The best order of 7 unequal ions in a linear harmonic trap

7 classical particles move on the x axis: 4 of kind A (charge q = 1, trap energy 0.5x²), 2 of kind B (charge q = 3, trap energy 0.5x²) and 1 of kind C (charge q = 4, trap energy 0.5x²). A pair at distance r adds qq′/r. Find the order in the ground state, and enclose its energy E₀.

Bounds, including the cost of other orders, are rounded outwards (lower ones down, upper ones up), and the closest rival's energy down and its slack up. Percentages come from the printed bounds.

Clusters first. Write each trap energy as kx²/2. The k total 7, so Lagrange's identity bounds the trap energy below by Σ_pairs kk′r²/14, and each pair can be minimized alone.
pair | number | energy | best r | minimum
AA | 6 | (1/14)r² + 1/r | 1.913 | 0.7841
AB | 8 | (1/14)r² + 3/r | 2.759 | 1.6311
AC | 4 | (1/14)r² + 4/r | 3.037 | 1.9759
BB | 1 | (1/14)r² + 9/r | 3.979 | 3.3928
BC | 2 | (1/14)r² + 12/r | 4.38 | 4.1100
So E₀ ≥ 37.26. The sum of a triple's three such pair energies has the minimum (certified as below) AAA 2.6246 (×4), AAB 4.3222 (×12), AAC 5.0125 (×6), BAB 6.8323 (×4), BAC 7.8667 (×8), BBC 12.7958 (×1). Each pair lies in 5 triples, and dividing the total by 5 gives E₀ ≥ 39.09. The 35 clusters of 4, divided by 10, give 40.78. The 21 clusters of 5, divided by 10, give 42.42.

In a fixed order each pair energy is convex in x′ − x, so it lies above its tangent at trial positions, a constant force qq′/r². The particles then decouple. With G the net force on one from the others, minimizing kx²/2 − Gx gives E ≥ E_trial − Σ (kx − G)²/(2k) for that whole order. Take BBAAAAC at −3.6, −1.72, −0.55, 0.14, 0.83, 1.58, 3.33. For each later particle, a row gives the distance, the pair energy and the force on that particle.
B₁ | 1.88, 4.78723, 2.5464 | 3.05, 0.98361, 0.3225 | 3.74, 0.80214, 0.2145 | 4.43, 0.6772, 0.1529 | 5.18, 0.57915, 0.1118 | 6.93, 1.7316, 0.2499
B₂ | 1.17, 2.5641, 2.1915 | 1.86, 1.6129, 0.8672 | 2.55, 1.17647, 0.4614 | 3.3, 0.90909, 0.2755 | 5.05, 2.37624, 0.4705
A₃ | 0.69, 1.44928, 2.1004 | 1.38, 0.72464, 0.5251 | 2.13, 0.46948, 0.2204 | 3.88, 1.03093, 0.2657
A₄ | 0.69, 1.44928, 2.1004 | 1.44, 0.69444, 0.4823 | 3.19, 1.25392, 0.3931
A₅ | 0.75, 1.33333, 1.7778 | 2.5, 1.6, 0.64
A₆ | 1.75, 2.28571, 1.3061
particle | G | kx | slack
B₁ | −3.598 | −3.6 | 2.0×10⁻⁶
B₂ | −1.7197 | −1.72 | 4.5×10⁻⁸
A₃ | −0.5976 | −0.55 | 0.0011
A₄ | 0.2063 | 0.14 | 0.0022
A₅ | 0.822 | 0.83 | 3.2×10⁻⁵
A₆ | 1.5617 | 1.58 | 0.00017
C₇ | 3.3253 | 3.33 | 1.1×10⁻⁵
The rows' pair energies sum to 9.56093 + 8.6388 + 3.67433 + 3.39764 + 2.93333 + 2.28571, and the trap adds 15.25735. The minimum for BBAAAAC is therefore in [45.7445, 45.7481].

trial for BBAAAAC | lower | upper | gap/E₀
equal spacing 1.2 from −3.6, matched to the equilibrium | 15 | 51 | 79%
equilibrium rounded to 0.1 | 45.47 | 45.78 | 0.68%
equilibrium rounded to 0.01 | 45.7445 | 45.7481 | 0.0079%
equilibrium rounded to 0.001 | 45.747844 | 45.747906 | 0.00014%
Measured from the final upper bound, the cluster bounds leave 19%, 15%, 11% and 7.3%.

The closest rival, BAAAABC, taken at −3.14, −1.64, −0.9, −0.22, 0.48, 1.64, 3.78, has the unbalanced forces −0.017, 0.014, −0.011, 0.072, −0.059, −0.026, 0.027, so it can't go below its energy less its slack, 45.978 − 0.006 = 45.972. Certifying all 54 orders (up to reflection) at their equilibria, in interval arithmetic, took 0.1 s. The table has the lowest 14 and the highest two.
rank | order | spacings | E, at least
1 | BBAAAAC | 1.88, 1.17, 0.70, 0.69, 0.75, 1.75 | 45.747900
2 | BAAAABC | 1.50, 0.74, 0.68, 0.69, 1.16, 2.15 | 45.978
3 | BABAAAC | 1.51, 1.07, 1.05, 0.69, 0.75, 1.75 | 46.83
4 | BAAABAC | 1.50, 0.74, 0.69, 1.05, 1.08, 1.77 | 46.94
5 | BAABAAC | 1.50, 0.74, 1.02, 1.03, 0.75, 1.75 | 47.21
6 | BAAAACB | 1.51, 0.74, 0.68, 0.70, 1.31, 2.03 | 47.22
7 | ABAAABC | 1.09, 1.17, 0.69, 0.69, 1.16, 2.14 | 48.68
8 | BAAACAB | 1.51, 0.74, 0.69, 1.18, 1.19, 1.53 | 48.71
9 | BAACAAB | 1.51, 0.75, 1.14, 1.14, 0.75, 1.51 | 49.17
10 | ACAAABB | 1.20, 1.34, 0.70, 0.70, 1.17, 1.87 | 49.59
11 | ABAABAC | 1.08, 1.17, 0.70, 1.05, 1.07, 1.77 | 49.73
12 | ABBAAAC | 1.06, 1.55, 1.04, 0.69, 0.74, 1.75 | 49.89
13 | ABAAACB | 1.09, 1.17, 0.70, 0.70, 1.32, 2.02 | 49.95
14 | ABABAAC | 1.07, 1.18, 1.04, 1.02, 0.75, 1.75 | 50.10
53 | AABBCAA | 0.77, 0.95, 1.44, 1.62, 1.06, 0.77 | 58.79
54 | AABCBAA | 0.76, 0.94, 1.58, 1.58, 0.94, 0.76 | 59.19
The first equilibrium's energy is at most 45.747901. So 45.747900 ≤ E₀ ≤ 45.747901, and the ground state is BBAAAAC. Any inequivalent order costs at least 0.23 more, about 0.50% of E₀.